Casimir bounds for a Heisenberg magnet in a field on an infinite decorated chain of four sites per cell

Site i has spin sᵢ and spin vector Sᵢ (ħ = 1). H is the sum of h over all shifts of the site numbers by multiples of 4. Enclose the ground-state energy per cell, e₀, for
  h = S₁·S₂ + S₂·S₃ + 2S₂·S₄ + S₃·S₅ + 2S₄·S₆ + S₄·S₈ − 7(S₁ᶻ + S₂ᶻ + S₃ᶻ + S₄ᶻ), with all spins 3/2

Bounds are rounded outwards (lower ones down, upper ones up). Percentages come from the rounded numbers as printed.

Giving each term its own lowest eigenvalue, e₀ ≥ −72. Larger blocks can do better, and the addition of angular momenta solves some of them. Translates of a term count as the same term.

If the spins of two groups of sites add up to p ≥ q, the scalar product of their spin vectors is at least −q(p + 1). Two groups of sites whose spins add up to p and q have, at total spin S, a scalar product of at least [S(S+1) − p(p+1) − q(q+1)]/2. When a block's field μ equals one of its allowed values of S, S(S+1)/2 − μS is least there. Allowing single bonds to take shares of the field, write h as the sum of the left sides in
  (2/3)(−S₃·S₅) ≥ −3/2
  (5/3)[S₅·S₃ − 3(S₃ + S₅)ᶻ] ≥ (5/3)[(12 − 2·(15/4))/2 − 9] = −45/4
  S₁·S₂ − 2(S₁ + S₂)ᶻ ≥ (6 − 2·(15/4))/2 − 4 = −19/4
  2[S₆·S₄ − (S₄ + S₆)ᶻ] ≥ 2[(2 − 2·(15/4))/2 − 1] = −15/2
  S₂·S₃ − 2(S₂ + S₃)ᶻ ≥ −19/4
  S₂·S₄ ≥ −(3/2)·(5/2) = −15/4
  S₂·S₄ − (S₂ + S₄)ᶻ ≥ (2 − 2·(15/4))/2 − 1 = −15/4
  S₈·S₄ − 2(S₄ + S₈)ᶻ ≥ −19/4
The shared terms add up: −2/3 + 5/3 = 1 for S₃·S₅; −(5/3)·3 − 1·2 = −7 for S₁ᶻ, S₃ᶻ; −1·2 − 2 − 1·2 − 1 = −7 for S₂ᶻ; −2 − 1 − 1·4 = −7 for S₄ᶻ; 1 + 1 = 2 for S₂·S₄. So e₀ ≥ −42.

Allowing stars (a site with some of its neighbours), write h as the sum of the left sides in
  (1/6)(−S₃·S₅) ≥ −3/8
  (7/6)[S₅·S₃ − 3(S₃ + S₅)ᶻ] ≥ (7/6)[(12 − 2·(15/4))/2 − 9] = −63/8
  (7/4)[S₆·S₄ − (S₄ + S₆)ᶻ] ≥ (7/4)[(2 − 2·(15/4))/2 − 1] = −105/16
  (7/4)[S₂·S₄ − (S₂ + S₄)ᶻ] ≥ −105/16
  (7/8)[S₈·S₄ − 2(S₄ + S₈)ᶻ] ≥ (7/8)[(6 − 2·(15/4))/2 − 4] = −133/32
  (3/16)S₆·(S₄ + S₈) ≥ −(3/16)·(3/2)·4 = −9/8
  S₂·(S₁ + S₃) − (7/2)(S₁ + S₂ + S₃)ᶻ ≥ (63/4 − 15/4 − 12)/2 − 49/4 = −49/4
  (1/16)S₈·(S₄ + S₆ + S₁₀ + S₁₂) ≥ −(1/16)·(3/2)·7 = −21/32
Here −1/6 + 7/6 = 1 for S₃·S₅; −(7/6)·3 − 1·(7/2) = −7 for S₁ᶻ, S₃ᶻ; 7/4 + 3/16 + 1/16 = 2 for S₄·S₆, S₂·S₄; −7/4 − 7/4 − 1·(7/2) = −7 for S₂ᶻ; −7/4 − 7/4 − (7/8)·4 = −7 for S₄ᶻ; 7/8 + (1/16)·2 = 1 for S₄·S₈. So e₀ ≥ −633/16 = −39.5625.

Over all pairs of a group with total spin S, Σ Sᵢ·Sⱼ = [S(S+1) − Σ sᵢ(sᵢ+1)]/2. Allowing fully connected groups, write h as the sum of the left sides in
  (1/6)(−S₃·S₅) ≥ −3/8
  (7/6)[S₅·S₃ − 3(S₃ + S₅)ᶻ] ≥ −63/8
  (3/5)S₆·(S₄ + S₈) ≥ −(3/5)·(3/2)·4 = −18/5
  (2/5)[S₆·(S₄ + S₈) − (5/2)(S₄ + S₆ + S₈)ᶻ] ≥ (2/5)[(35/4 − 15/4 − 12)/2 − 25/4] = −39/10
  S₂·(S₁ + S₃) − (7/2)(S₁ + S₂ + S₃)ᶻ ≥ −49/4
  S₄·S₆ + S₄·S₈ + S₆·S₈ − (5/2)(S₄ + S₆ + S₈)ᶻ ≥ (35/4 − 3·(15/4))/2 − 25/4 = −15/2
Here −1/6 + 7/6 = 1 for S₃·S₅; −(7/6)·3 − 1·(7/2) = −7 for S₁ᶻ, S₃ᶻ; 3/5 + 2/5 + 1 = 2 for S₄·S₆, S₂·S₄; −(2/5)·(5/2) − 1·(7/2) − 1·(5/2) = −7 for S₂ᶻ; −(2/5)·5 − 1·5 = −7 for S₄ᶻ. So e₀ ≥ −71/2 = −35.5.

For an upper bound, take the state, repeated every eight sites, with
  S₄ + S₅ + S₈ (spin 9/2) and S₆ coupled to spin 3 up, with scalar product −33/4 and ⟨S₄ᶻ⟩ = ⟨S₅ᶻ⟩ = ⟨S₈ᶻ⟩ = 11/8, ⟨S₆ᶻ⟩ = −9/8
  S₂ᶻ = −3/2, S₃ᶻ = S₇ᶻ = S₉ᶻ = 3/2
In a group of sites at its largest spin p, Sᵢ acts as sᵢ/p times the group's spin, and an inner bond gives sᵢsⱼ. The moments follow from a rule: if spins p and q are coupled to total spin S with Sᶻ = S, the first has the mean z component [S(S+1) + p(p+1) − q(q+1)]/(2S + 2). A bond between separate factors of the state gives ⟨Sᵢᶻ⟩⟨Sⱼᶻ⟩. Two cells give e₀ ≤ [(3/2)·(−3/2) + (−3/2)·(3/2) + 2·(−3/2)·(11/8) + (3/2)·(11/8) + 2·(−11/4) + 9/4 − 11/4 + (−9/8)·(3/2) + 2·(−11/4) + 9/4 + 2·(11/8)·(−3/2) + (11/8)·(11/8) − 7·6]/2 = −3951/128 ≤ −30.8671.

Hence −35.5 ≤ e₀ ≤ −30.8671, a gap of 15% of the trial energy's depth below the spectrum's mean (at 0).